Stability against breakup of charges (−1, −1, +3, −1) of masses (3, 3, 1, 1)

Four point charges move in continuous three-dimensional space, with H = Σ pᵢ²/2mᵢ + Σᵢ<ⱼ qᵢqⱼ/rᵢⱼ and ħ = 1. Particles 1 to 4 have charges −1, −1, +3, −1 and masses 3, 3, 1, 1. E is the bottom of the spectrum, at zero total momentum, with identical particles symmetric in space. Labels such as 13 name groups of particles. Is there a bound state, and by how much?

All bounds are rounded outwards (lower ones down, upper ones up). Percentages come from the printed numbers and, except the first trial function's, are rounded down.

By the HVZ theorem the continuum starts at the lowest breakup into two fragments. A trial energy proves binding only against lower bounds on those. A fragment with no attraction counts as 0, and a pair with attraction −g/r and ν = 1/mᵢ + 1/mⱼ has −g²/(2ν). Triples are bounded below by a verified local energy (Barta) or by their pairs. Upper bounds come from Gaussians or from their own breakups. Rounded outwards:
13, 23: g = 3, ν = 4/3, energy −3.375
34: g = 3, ν = 2, energy −2.25
123: [−5.9710, −5.9618], at least 76% below its pair 13
134, 234: [−4.8402, −4.8300], at least 43% below its pair 13

The breakups, up to symmetry, are:
fragments | their charges | energy
123 + 4 | +1, −1 | [−5.9710, −5.9618]
134 + 2 | +1, −1 | [−4.8402, −4.8300]
13 + 24 | +2, −2 | −3.375
12 + 34 | −2, +2 | −2.25
124 + 3 | −3, +3 | 0
The lowest is 123 + 4. If the lowest breakup has oppositely charged fragments, their 1/r tail binds them. Here every breakup is of that type. So the system is bound whatever a trial function gives.

A first trial function is exp(−Σ aᵢⱼrᵢⱼ²), with a₁₃ = a₂₃ = 1.1, a₃₄ = 0.12 and the rest zero. Its kinetic energy is (3/2)Σaν ≈ (3/2)(2 × 1.1 × 4/3 + 0.12 × 2) ≈ 4.76. Each ⟨1/r⟩ is √(8/(πΩ)), where Ω is the pair's resistance in a network of conductances aᵢⱼ: Ω₁₂ = 1.818, Ω₁₃ = Ω₂₃ = 0.9091, Ω₁₄ = Ω₂₄ = 9.242, Ω₃₄ = 8.333. The potential energy is 1.184 − 6 × 1.674 + 2 × 0.5249 − 3 × 0.5528 ≈ −9.47. The total, about −4.71, is 21% short of −5.9710.

Sums of such Gaussians, symmetrized and with every aᵢⱼ locally optimized as a random search adds terms, under a growing cap on their widths, give in ball arithmetic the upper bounds U. Margins are relative, and rounded down.
Gaussians | U | margin below −5.9710 | below −5.9618 (no proof) | seconds
1 | −5.68 | −4.88% | −4.73% | 0.02
3 | −6.28 | 5.17% | 5.33% | 0.09
8 | −6.44 | 7.85% | 8.02% | 0.2
20 | −6.4877 | 8.65% | 8.82% | 0.6
60 | −6.4946 | 8.76% | 8.93% | 1.6
200 | −6.4950 | 8.77% | 8.94% | 8.6

U first passes −5.9710 with three Gaussians. The system is bound, by at least 0.524. A separate splitting of H into triples gives E ≥ −6.676, so the binding energy is at most 0.715.

In the last trial state (⟨1/r⟩ is rounded so as to raise the energy, and ⟨r⟩ is uncertified):
pairs | qᵢqⱼ | ⟨1/r⟩ | ⟨r⟩ | ⟨r⟩ of the pair alone
12 | +1 | 1.5717 | 0.829 | –
13, 23 | −3 | 2.2035 | 0.679 | 0.667
14, 24 | +1 | 0.86830 | 1.60 | –
34 | −3 | 1.0257 | 1.51 | 1.00